Ground-state bootstrap of a chain of quartic oscillators

On the whole of ℝ³, with ħ = 1, H = ½(p_x² + p_y² + p_z²) + V and
  V = 0.5(x² + y² + z²) + 0.5(x⁴ + y⁴ + z⁴) + 3[(x − y)² + (y − z)²] + 0.25x².
Bound the ground energy E₀ on both sides.

Bounds, including derived ones, are rounded outwards (lower ones down, upper ones up). Widths and growth factors come from the printed numbers, and keep two significant digits.

Expanded, V = 0.5x⁴ + 0.5y⁴ + 0.5z⁴ + 3.75x² − 6xy + 6.5y² − 6yz + 3.5z². The ground state is invariant under (x, y, z) → (−x, −y, −z). The partial derivatives of V are
  V_x = 2x³ + 7.5x − 6y
  V_y = 2y³ − 6x + 13y − 6z
  V_z = 2z³ − 6y + 7z
Stationarity, ⟨[H, O]⟩ = 0, gives
  O = xp_x: ⟨p_x²⟩ = 2⟨x⁴⟩ + 7.5⟨x²⟩ − 6⟨xy⟩
  O = yp_y: ⟨p_y²⟩ = 2⟨y⁴⟩ − 6⟨xy⟩ + 13⟨y²⟩ − 6⟨yz⟩
  O = zp_z: ⟨p_z²⟩ = 2⟨z⁴⟩ − 6⟨yz⟩ + 7⟨z²⟩
  O = xp_y − yp_x: −2⟨x³y⟩ + 2⟨xy³⟩ − 6⟨x²⟩ + 5.5⟨xy⟩ − 6⟨xz⟩ + 6⟨y²⟩ = 0
  O = xp_z − zp_x: −2⟨x³z⟩ + 2⟨xz³⟩ − 6⟨xy⟩ − 0.5⟨xz⟩ + 6⟨yz⟩ = 0
So E₀ = ⟨ε⟩, with ε = 1.5x⁴ + 1.5y⁴ + 1.5z⁴ + 7.5x² − 12xy + 13y² − 12yz + 7z².

Every state has ⟨O†O⟩ ≥ 0, and the ground state also has ⟨O†[H, O]⟩ ≥ 0, as O cannot lower its energy. For O = ∂_x + W, with a polynomial W, these are ⟨P⟩ ≥ 0 and ⟨N⟩ ≥ 0, where
  P = xV_x + W² − W_x, N = ½V_xx − 2WV_x + 0.5|∇W|², and likewise in the other variables.

From below:
  O = ∂_x + 2.61x − 1.05y − 0.217z: P₁ = 2x⁴ + 14.3121x² − 11.481xy − 1.13274xz + 1.1025y² + 0.4557yz + 0.047089z² − 2.61
  O = ∂_y − 1.05x + 3.35y − 1.06z: P₂ = 2y⁴ + 1.1025x² − 13.035xy + 2.226xz + 24.2225y² − 13.102yz + 1.1236z² − 3.35
  O = ∂_z − 0.217x − 1.06y + 2.51z: P₃ = 2z⁴ + 0.047089x² + 0.46004xy − 1.08934xz + 1.1236y² − 11.3212yz + 13.3001z² − 2.51
  ε − 0.5P₁ − 0.5P₂ − 0.5P₃ = 0.5x⁴ + 0.5y⁴ + 0.5z⁴ − 0.2308445x² + 0.02798xy − 0.00196xz − 0.2243y² − 0.01625yz − 0.2353945z² + 4.235
This equals 4.14 + vᵀGv, where the positive pivots of G's Gaussian elimination show that it is a sum of squares:
  v = (z², yz, y², xz, xy, x², 1), G = [0.5, 0, −0.02, 0, −0.026, −0.02, −0.11769725; 0, 0.04, 0, 0.026, −0.002, 0.015, −0.008125; −0.02, 0, 0.5, 0.002, 0, −0.02, −0.11215; 0, 0.026, 0.002, 0.04, −0.015, 0, −0.00098; −0.026, −0.002, 0, −0.015, 0.04, 0, 0.01399; −0.02, 0.015, −0.02, 0, 0, 0.5, −0.11542225; −0.11769725, −0.008125, −0.11215, −0.00098, 0.01399, −0.11542225, 0.095], pivots ≈ 0.50, 0.040, 0.50, 0.023, 0.030, 0.49, 0.0054
Hence E₀ ≥ 4.14.

From above:
  O = ∂_x + 3.11x − 0.113y + 0.261z: N₄ = −12.44x⁴ + 0.452x³y − 1.044x³z − 43.65x² + 39.015xy − 3.915xz − 1.356y² + 3.132yz + 8.626495
  O = ∂_y − 0.113x + 3.9y − 0.109z: N₅ = 0.452xy³ − 15.6y⁴ + 0.436y³z − 1.356x² + 49.738xy − 2.664xz − 98.4y² + 49.634yz − 1.308z² + 14.117325
  O = ∂_z + 0.261x − 0.109y + 3.06z: N₆ = −1.044xz³ + 0.436yz³ − 12.24z⁴ + 3.132xy − 3.654xz − 1.308y² + 38.246yz − 39.84z² + 8.221801
  −ε − 0.18N₄ − 0.14N₅ − 0.18N₆ = 0.7392x⁴ − 0.08136x³y + 0.18792x³z − 0.06328xy³ + 0.18792xz³ + 0.684y⁴ − 0.06104y³z − 0.07848yz³ + 0.7032z⁴ + 0.54684x² − 2.54978xy + 1.73538xz + 1.25552y² − 2.3968yz + 0.35432z² − 5.00911878
This equals −5.24 + Σ vᵀGv:
  v = (z², yz, y², xz, xy, x², 1), G = [0.7032, −0.03924, −0.284, 0.09396, 0.3304, −0.252, −0.13479; −0.03924, 0.568, −0.03052, −0.3304, 0.3759, 0.3325, −0.2814; −0.284, −0.03052, 0.684, −0.3759, −0.03164, −0.2948, −0.05374; 0.09396, −0.3304, −0.3759, 0.504, −0.3325, 0.09396, 0.22229; 0.3304, 0.3759, −0.03164, −0.3325, 0.5896, −0.04068, −0.30749; −0.252, 0.3325, −0.2948, 0.09396, −0.04068, 0.7392, −0.07473; −0.13479, −0.2814, −0.05374, 0.22229, −0.30749, −0.07473, 0.23088122], pivots ≈ 0.70, 0.57, 0.57, 0.070, 0.070, 0.15, 0.011
  v = (z, y, x), G = [0.6239, −0.917, 0.6454; −0.917, 1.363, −0.9674; 0.6454, −0.9674, 0.6963], pivots ≈ 0.62, 0.015, 0.0054
Hence E₀ ≤ 5.24.

Give weight 1 to x, y and z and weight 2 to each momentum. Both conditions, for all O up to a total weight, and stationarity, for products of two such O, form a semidefinite program in the moments. Its least and greatest ⟨H⟩ bound E₀, and its duals are checked exactly. The width between the bounds is relative to the zero-point energy, E₀ − min V ≈ 4.29.

constraints | free moments | lower | upper | width | seconds
⟨V⟩ with position moments only | 21 | 0 | none | — | 0.03
weight 2, without ⟨O†[H, O]⟩ ≥ 0 | 18 | 4.15 | none | — | 0.03
weight 2 (13 operators) | 18 | 4.15 | 4.49 | 0.079 | 0.06
weight 3 (32 operators) | 52 | 4.29141 | 4.2961 | 0.0011 | 0.2
weight 4 (71 operators) | 109 | 4.29160956 | 4.2916172 | 1.8×10⁻⁶ | 3
weight 5 (140 operators) | 225 | 4.29161000 | 4.29161001 | 2.3×10⁻⁹ | 38

Trial states give E₀ ≤ 4.62 (Hartree product) and E₀ ≤ 4.29161001 (24 oscillator states a variable). The bootstrap's upper bound passes the first at weight 2.

With constraints left out at weight 3, each bound's distance from the opposite end of the best interval, [4.29161000, 4.29161001], grows by the factor in brackets:

restriction | lower | upper
momenta appear in no product | 4.2904 (×6.0) | 4.379 (×19)
no O above weight 2 mixes three variables | 4.29141 (×1.0) | 4.2961 (×1.0)
⟨O†O⟩ only without momenta | 2.94 (×6800) | 4.392 (×22)
⟨O†O⟩ only to weight 2 | 4.15 (×710) | 4.49 (×44)
no O of weight 3 acts on y | 4.263 (×140) | 4.314 (×5.0)

The same constraints bound other means. The further columns are uncertified.

mean of | certified at weight 3 | a loose optimum at weight 2, without ⟨O†[H, O]⟩ ≥ 0 | Hartree product state
x² | [0.2072, 0.2086] | 0.23 | 0.17
y² | [0.1843, 0.1857] | 0.21 | 0.13
z² | [0.2153, 0.2171] | 0.24 | 0.18
xy | [0.0701, 0.0713] | 0.091 | 0 within 10⁻⁴
yz | [0.0731, 0.0745] | 0.096 | 0 within 10⁻⁴
xz | [0.0397, 0.0411] | 0.059 | 0 within 10⁻⁴
x⁴ | [0.1256, 0.1292] | 0.054 | 0.087
p_x² | [1.3882, 1.3911] | 1.31 | 1.46

O = 0.96x + y + z − 0.03x³ − 0.05x²y has zero mean, ⟨O[H, O]⟩ ≤ 1.4272 and ⟨O²⟩ ≥ 0.9257, so E₁ − E₀ ≤ 1.542 (diagonalization gives 1.524). The variance of z is at least 0.215, so the dipole sum rule makes its polarizability at least 4 × 0.215² ≥ 0.184. The harmonic approximation min V + ½Σω, with min V ≈ 0 and ω ≈ 1.08, 2.69, 4.37, gives 4.07, which is provably too low.